Ground state of 24 particles with the Coulomb repulsion 1/r on a hemisphere

24 identical classical particles lie on the part z ≥ 0 of the sphere ρ² + z² = 1 (ρ is the distance from the z axis). Each of the 276 pairs adds v = 1/r, with r the straight-line distance. Enclose the lowest energy E₀ over all configurations.

Bounds, including the cost of any other n, are rounded outwards (lower ones down, upper ones up). Gaps come from the printed bounds.

The tangent in r² at r = 1.44 gives v ≥ 1.0416 − 0.16745r² (rounded outwards). All points lie in a ball of squared radius 1, so Σ_pairs r² ≤ 576, and E₀ ≥ 191.0. A regular 24-gon at ρ = 1 has the distances 0.261, 0.518, 0.765, 1, 1.218, 1.414, 1.587, 1.732, 1.848, 1.932, 1.983, 2. Unrounded, they give v = 3.83, 1.93, 1.31, 1.00, 0.821, 0.707, 0.630, 0.577, 0.541, 0.518, 0.504, 0.500, so E₀ ≤ 302.9.

The best of 600 numerical descents (point group Cs), with its particles grouped by place on the meridian, and with distances and energies from the unrounded positions:
particles | ρ | z | azimuths φ (°) | nearest r | Σv within
3 | 0.37 to 0.39 | 0.92 to 0.93 | 80 202 321 | 0.6 to 0.62 | 4.5985
7 | 0.79 to 0.83 | 0.55 to 0.62 | 38 91 141 191 245 294 349 | 0.6 to 0.68 | 19.8131
14 | 1 | 0 | 0 26 51 77 103 128 154 180 206 231 257 283 309 334 | 0.441 | 86.2259
Pairs between rows add 24.1866 (1 with 2), 30.5565 (1 with 3), 84.0990 (2 with 3). The total, verified and rounded up, gives E₀ ≤ 249.480.

Let K(x, x′) = Σ_m K_m(s, s′) cos m(φ − φ′), s being the place on the meridian. If each K_m is a positive semidefinite form in a few functions of s, then Σ_ij K, with i = j included, is a sum of squares. Subtracting it and sharing the one-body terms among the pairs gives E₀ ≥ 276 min [v − 2K(x, x′) + W(x) + W(x′)] with W = −K(x, x)/23. With functions adapted to the trial configuration above, a semidefinite program picks K at sampled positions, and the minimum is then bounded rigorously on small cells that cover all positions. Its dual, the relaxed optimum, is a pair distribution that no configuration need have. The table gives its (uncertified) particle count and mean z in zones cut midway between the rows above. Gaps are relative to 24a|v′(a)| = 54.3, with a = 0.442 the median nearest distance.
functions for m = 0, 1, … | relaxed optimum | lower bound | gap | seconds
4 2 2 1 | 3.37 at 0.89, 2.24 at 0.64, 18.39 at ≈0 | 228.5 | 39% | 7.2
5 3 3 2 2 1 | 1.25 at 0.97, 6.31 at 0.7, 16.44 at ≈0 | 241.59 | 15% | 6.3
7 5 4 4 3 3 2 2 1 | 2.77 at 0.91, 6.54 at 0.61, 14.69 at ≈0 | 247.97 | 2.8% | 9.0
9 7 7 6 5 5 4 4 3 3 2 2 1 1 | 2.9 at 0.93, 7.31 at 0.58, 13.79 at ≈0 | 249.408 | 0.13% | 14
11 10 9 9 8 8 7 7 6 5 5 4 4 3 3 2 2 1 1 | 2.93 at 0.93, 7.27 at 0.58, 13.8 at ≈0 | 249.426 | 0.099% | 24

A harmonic costs nothing on a thin ring where its own sum vanishes. On the trial's largest row, the unrounded angles give Σ_ij cos m(φ − φ′) = 8×10⁻⁷, 2×10⁻⁶, 0.002, 0.005, 3×10⁻⁶, 8×10⁻⁶, 0.04, 1×10⁻⁵, 8×10⁻⁶, 0.03, 0.03, 8×10⁻⁵, 0.0002, 195.62 for m = 1 to 14. Of the best kernel's gap of 0.054 (with shares from unrounded values), 26% is the trial's Σ_ij K, led by m = 0 (17%). Passing from sampled positions to whole cells loses 54%, and the rest is pairs above the minimum.

The number n of particles with z > cos(13π/32) ≈ 0.29 is 10 in the trial and 10.2 in the best kernel's relaxed optimum. Once n is fixed, pairs with two, one or no particles there can have separate minima. For n = 10 a new kernel gives 45 × 0.891515 + 140 × 0.905748 + 91 × 0.906852 ≥ 249.446. One more kernel is made for n = 0 to 9 together and one for n = 11 to 24 together (90 s in all), and each n takes the best bound from any kernel, the earlier ones included:
n | E, at least
0 to 7 | 251.347
8 | 250.650
9 | 249.893
10 | 249.446
11 | 249.637
12 | 250.196
13 to 24 | 250.787
Every ground state thus has n = 10, and any other n costs at least 0.15 more. In all, 249.446 ≤ E₀ ≤ 249.480, a gap of 0.063% against the tangent's 108%.